Laser alignment of dichloroalumane at 20 GW/cm²

Treat dichloroalumane (SMILES [Cl][AlH][Cl]) as a rigid rotor with polarizabilities 9.49, 7.94 and 6.53 Å³ along its principal axes of inertia a, b and c (B3LYP/def2-TZVPPD), in a linearly polarized, nonresonant laser. With no angular momentum about the polarization, a state is a function of the polarization's direction n = (x, y, z) in that frame. In GHz, with L = −i n×∇ on the unit sphere, rounded rotational constants, a coupling of 0.3163 per Å³·GW/cm² and an isotropic shift dropped,

H = 18.3 L_x² + 2.23 L_y² + 1.99 L_z² − 18.7x² − 8.9y².

Ignoring nuclear spin, bound the ground level E, the distance δ to the lowest level that is odd under n → −n, and the alignment ⟨x²⟩. All claims are about this model, not about experiment.

Bounds, including derived ones, are rounded outwards (lower ones down, upper ones up). Percentages come from the printed numbers.

Write X = x², Y = y² and Z = z², so that X + Y + Z = 1. Since ‖(iL_x − w·yz)ψ‖² ≥ 0, L_x² ≥ w(Z − Y) − w²YZ for any real w, and cyclically for the other axes. The choices w = (−0.18, 2, −1.82) give

18.3 L_x² ≥ −3.294(Z − Y) − 0.59292YZ,
2.23 L_y² ≥ 4.46(X − Z) − 8.92ZX,
1.99 L_z² ≥ −3.6218(Y − X) − 6.591676XY,

so H ≥ U ≈ −10.6182X − 9.2278Y − 7.754Z − 0.5929YZ − 8.92ZX − 6.5917XY. A quadratic on a triangle is lowest at a corner, or at a stationary point of an edge or of the inside. The corners give −10.6182, −9.2278 and −7.7540, and the stationary points −11.6460 at (0.661, 0, 0.339), −11.6442 at (0.605, 0.395, 0) and −11.6593 at (0.629, 0.194, 0.177). Hence E ≥ −11.660, where the potential alone gives −18.7.

The table shows what each square is worth, with the other w's optimized again. If the w's add to zero, U is the local energy of the exponential of a quadratic form, as in Barta's method. Slack is the distance to the best upper bound below, −10.83600934, relative to the zero-point energy 7.86.

choice | bound | slack
all three free | −11.660 | 10%
sum zero: (−0.18, 2, −1.82) | −11.660 | 10%
without 18.3 L_x² | −11.92 | 14%
without 2.23 L_y² | −13.33 | 32%
without 1.99 L_z² | −13.13 | 29%

Here the third free parameter gains almost nothing over Barta's form.

From above, a constant has energy −27.6/3, so E ≤ −9.200, too high by 21% of the zero-point energy. To converge, keep the spherical harmonics of one parity up to degree J (Ritz's upper bound), and among the rest replace the potential by −18.7. That lowers H and leaves only degree J + 2 coupled, while higher degrees lie above 1.99(J + 4)(J + 5) − 18.7.

J (even, odd) | E | odd level | δ | time
0, 1 | [−12.2, −9.2] | [−9.66, −8.77] | [−0.5, 3.5] | 8 ms
2, 3 | [−10.845, −10.795] | [−9.4060, −9.3993] | [1.389, 1.446] | 10 ms
4, 5 | [−10.83603, −10.83585] | [−9.405143, −9.405130] | [1.43070, 1.43090] | 10 ms
6, 7 | [−10.83600952, −10.83600934] | [−9.4051417156, −9.4051417069] | [1.43086, 1.43087] | 20 ms

This passes the three squares at J = 2. Without the laser δ would be 4.22, so it is now 0.34 of that. E is concave in the coefficient 18.7 of −x², with slope −⟨x²⟩. It is at least −10.72472 at 18.5 and −10.94789 at 18.9, and at most −10.836 midway. So (−10.72472 + 10.836)/0.2 ≤ ⟨x²⟩ ≤ (−10.836 + 10.94789)/0.2, and the a axis of dichloroalumane has 0.5564 ≤ ⟨x²⟩ ≤ 0.5595. The last Ritz state has means (0.558, 0.228, 0.214) for (X, Y, Z), uncertified.

Gaps and ratios use the printed bounds unless stated. Intermediate decimals and uncertified values are each rounded from full precision.